Contact forces on a line: energy bounds for ABCD with masses 6 : 1 : 2 : 1

Particles on a continuous line, at zero total momentum, have H = Σpᵢ²/2mᵢ − Σgᵢⱼ δ(xᵢ − xⱼ), with ħ = 1, masses m_A = 6, m_B = 1, m_C = 2 and m_D = 1, and couplings g_AB = 1, g_AC = 2, g_AD = −1, g_BC = 0, g_BD = 3 and g_CD = 2. Bound the bottom E of the spectrum of ABCD, and test its stability.

Bounds given as decimals are rounded outwards (lower ones down, upper ones up), and decimal values of ε down. Percentages come from the printed numbers.

Pairs. If the kinetic energy is shared out as Σaᵢⱼpᵢⱼ², with pᵢⱼ conjugate to xᵢ − xⱼ, each attractive pair contributes at least −g²/4a. With μ the reduced mass, the naive a = 1/(6μ) drops the pairs' overall motion, and Hall and Post's a = (mᵢ + mⱼ)/(2μΣm) does not. Their optimized version also mixes spectators' momenta into each pᵢⱼ (particles are numbered alphabetically). Percentages are gaps to the best upper bound, relative to its size.
The attractive pairs AB, AC, BD and CD get a = (7/36, 1/9, 1/3, 1/4) and E ≥ −9/7 − 9 − 27/4 − 4 = −589/28 (198%), or a = (49/120, 4/15, 1/5, 9/40) and E ≥ −30/49 − 15/4 − 45/4 − 40/9 ≥ −20.057 (184%). With p₁₂ = (p₁ − p₂)/2 + (157/412)p₃ + (17/206)p₄, p₁₃ = (p₁ − p₃)/2 + (12/73)p₂ + (7/146)p₄, p₂₄ = (p₂ − p₄)/2 − (7/146)p₁ − (19/219)p₃ and p₃₄ = (p₃ − p₄)/2 + (7/24)p₁ − (11/384)p₂, the shares can be a = (0.25773, 0.30681, 0.79733, 0.49833), rounded down, and E ≥ −9.058 (28%).

Orderings. Cut space into the orderings of the particles, and split each contact's g into shares y and y′ for the two orderings that meet there. In one ordering, give the particles numbers u that step up by y from left to right. Completing the squares |∂ᵢΨ + 2mᵢuᵢΨ|², with Σmu shifted to 0, absorbs those shares and leaves the energy ε = −2[Σmu² − (Σmu)²/Σm], so E ≥ min ε. One choice is y = g/2. Another is Barta's, 2mᵢuᵢ = −∂ᵢ ln ψ for ψ = exp(−Σκᵢⱼ|xᵢ − xⱼ|) with κ = μg, and then ε is ψ's local energy. Mirror images are counted together.
Here κ = 6/7 (AB), 3 (AC), −6/7 (AD), 0 (BC), 3/2 (BD) and 4/3 (CD).
ordering | ε for y = g/2 | 2mu from ψ | its ε
ABCD | −21/5 | −3, −9/14, 5/3, 83/42 | −3.604
ABDC | −601/20 | −3, −9/14, −29/42, 13/3 | −5.890
ACBD | −249/20 | −3, 5/3, −9/14, 83/42 | −3.604
ACDB | −101/4 | −3, 5/3, −43/42, 33/14 | −4.747
ADBC | −21/4 | −3, −155/42, 33/14, 13/3 | −15.033
ADCB | −9/5 | −3, −155/42, 13/3, 33/14 | −15.033
BACD | −201/20 | −33/14, −9/7, 5/3, 83/42 | −5.563
BADC | −2 | −33/14, −9/7, −29/42, 13/3 | −7.849
BCAD | −81/20 | −33/14, −13/3, 33/7, 83/42 | −11.278
BDAC | −121/20 | −33/14, 43/42, −3, 13/3 | −8.747
CABD | −249/20 | −13/3, 3, −9/14, 83/42 | −7.604
CBAD | −6/5 | −13/3, −33/14, 33/7, 83/42 | −11.278
Halving is limited by ABDC, where u = (0, 1/2, 2, 3) and E ≥ −2[89/4 − (17/2)²/10] = −601/20 (326%). Barta's choice is limited by ADBC, and gives E ≥ −15.033 (113%).

Best shares. Maximizing min ε, with y + y′ ≥ g at each contact, is a convex problem, whose solution is rounded here. The last column compares its multipliers with the orderings' probabilities in the best one-term trial state, each rounded so that they add up to 1.
ordering | y | ε | probability
ABCD | 0.04, 0.74, 1.14 | −7.332 | 0.056 / 0.068
ABDC | −0.2, 0.83, 0.86 | −7.429 | 0.038 / 0.040
ACBD | 0.87, −0.74, 1.74 | −7.258 | 0.106 / 0.142
ACDB | 0.81, −0.14, 1.26 | −7.411 | 0.107 / 0.142
ADBC | −1.32, 2.17, −0.04 | −7.290 | 0.046 / 0.027
ADCB | −1.33, 2.14, 0.04 | −7.348 | 0.088 / 0.046
BACD | 0.96, 0.78, 0.61 | −7.349 | 0.102 / 0.105
BADC | 1.2, −0.36, 1.39 | −7.333 | 0.062 / 0.061
BCAD | 0.1, 1.22, 0.33 | −7.304 | 0.087 / 0.071
BDAC | 1.56, −0.64, 1.19 | −7.295 | 0.137 / 0.129
CABD | 1.13, −0.32, 1.44 | −7.395 | 0.123 / 0.128
CBAD | −0.1, 1.32, 0.32 | −7.277 | 0.048 / 0.041
So E ≥ −7.429, and with six decimals in y, E ≥ −7.335 (3.9%, 0.1 s).

Upper bounds. The state exp(−Σ c × gap between neighbours) is continuous if each rate c depends only on the two groups that the gap separates, and an ordering then has weight Π1/c, as does its mirror image.
Barta's ψ has c = 3 (A|BCD), 33/14 (B|ACD), 13/3 (C|ABD), 83/42 (D|ABC), 51/14 (AB|CD), 4/3 (AC|BD) and 281/42 (AD|BC), and the weighted mean of its unrounded ε gives E ≤ −6.592. Rates (3.7, 2.4, 4.1, 2.4, 4.2, 2, 6.2) give −6.929, and a sum of six such terms gives −7.057 (4.4 s).

Result. The same method bounds the fragments, whose energies are the break-up thresholds. For the whole cluster, −7.335 ≤ E ≤ −7.057. The thresholds obey E(BD) + E(AC) ≥ −5.250, E(BCD) ≥ −3.926, E(ACD) ≥ −3.925 and E(ABC) ≥ −3.443, and the rest are no lower than the last, so ABCD is stable by at least 1.8.